Glauber dynamics of the hard-core gas on the dice lattice

Every site of the dice lattice (each hub site has 6 neighbours; each rim site has 3 neighbours) has a particle (●) or none (○). A configuration's weight has a factor 0 per bond with both ends occupied and 1/5 per particle on hub sites. At rate 1 each site is redrawn given the rest. Bound the generator's least nonzero decay rate Δ, for all large periodic systems whose sides are multiples of 6 cells.

All bounds and ranges are rounded outwards (lower limits down, upper ones up). The percentage width comes from the printed bounds.

Dobrushin's bound. A one-site difference between two coupled copies heals at rate 1. It spreads to a neighbour no faster than its influence, the total variation by which it changes that neighbour's law. So Δ ≥ 1 − Σ influence. Throughout, outside neighbours are treated as independent, even if shared or adjacent, which only adds cases. A site's law, as one neighbour (the partner) changes, with one row for each value of its odds:
other neighbours | odds ●:○ without the partner | P(●) if the partner is ●, ○ | influence
hub site:
●●●●● | 0:1 | 0, 0 | 0
○○○○○ | 1:5 | 0, 1/6 | 1/6
rim site:
●● | 0:1 | 0, 0 | 0
○○ | 1:1 | 0, 1/2 | 1/2
Here weighting hub and rim sites 5:2 multiplies each term by the neighbour's weight over the site's, and 1 − max((12/5)·1/2, (15/2)·1/6) is −1/4, so it fails.

Pairs. Minus the generator is a sum H of projectors hₓ = 1 − (conditional average over site x), which commute unless adjacent, so H² ≥ H + Σ{h,h′} over bonds. Also {h,h′} ≥ −c(th + h′/t) for any t > 0, with c the two sites' maximal correlation given the rest. The largest distinct values:
their odds without each other | joint weights | c²
1:5, 1:1 | [[0,1], [5,5]] | 5²/(1·10·5·6) = 1/12
So c ≤ 0.2887. Then weighting hub and rim sites 7:5 multiplies each term by the neighbour's weight over the site's, and 1 − max((30/7)·0.2887, (21/5)·0.2887) is about −0.24, so it fails.

Clusters. A semidefinite program shares the products in H² among the bonds and the connected sets of k sites, so that each set's Σb{h,h′} + Σah is ≥ 0 for every boundary. Then Δ ≥ 1 − Σa, summed over the sets that contain a site.
k | shapes | boundary cases | Δ ≥ (each a constant) | Δ ≥ (each a depends on the neighbours) | unknowns in the latter | seconds
2 | 1 | 3 | fails (≈ −0.22) | fails (≈ −0.22) | 2 | 0.01
3 | 2 | 13 | 0.0882 | 0.0882 | 10 | 0.02
4 | 4 | 37 | 0.235 | 0.235 | 25 | 0.07
5 | 7 | 120 | 0.325 | 0.325 | 68 | 0.3
Without the positive products of non-neighbours, k = 5 gives none.

Upper bound. Δ ≤ ⟨H²⟩/⟨H⟩ for any test function. Take Σεₓuₓ, with u = 1, 0 on ●, ○ and ε alternating in sign, of size 4:1 on hub and rim sites. With dₓ = hₓuₓ, the ratio is 1 + 2Σ_bonds Re(ε*ε′)⟨dd′⟩/Σ_sites |ε|²⟨d²⟩. Each average lies between its extremes over all boundary conditions of a surrounding patch:
patch | ⟨d²⟩ hub | ⟨d²⟩ rim | ⟨dd′⟩ | Δ ≤
9 sites (0.01 s) | 0.0025 to 0.088 | 0.183 to 0.251 | 0.0011 to 0.0379 | 0.973
14 sites (0.03 s) | 0.00259 to 0.00569 | 0.183 to 0.249 | 0.00117 to 0.0022 | 0.905
20 sites (0.5 s) | 0.00259 to 0.00569 | 0.23 to 0.248 | 0.00117 to 0.00217 | 0.905
Per cell, the last is 1 + (−48·0.00117)/(16·0.00569 + 2·0.248). So 0.325 ≤ Δ ≤ 0.905, a width of 64% of the upper bound.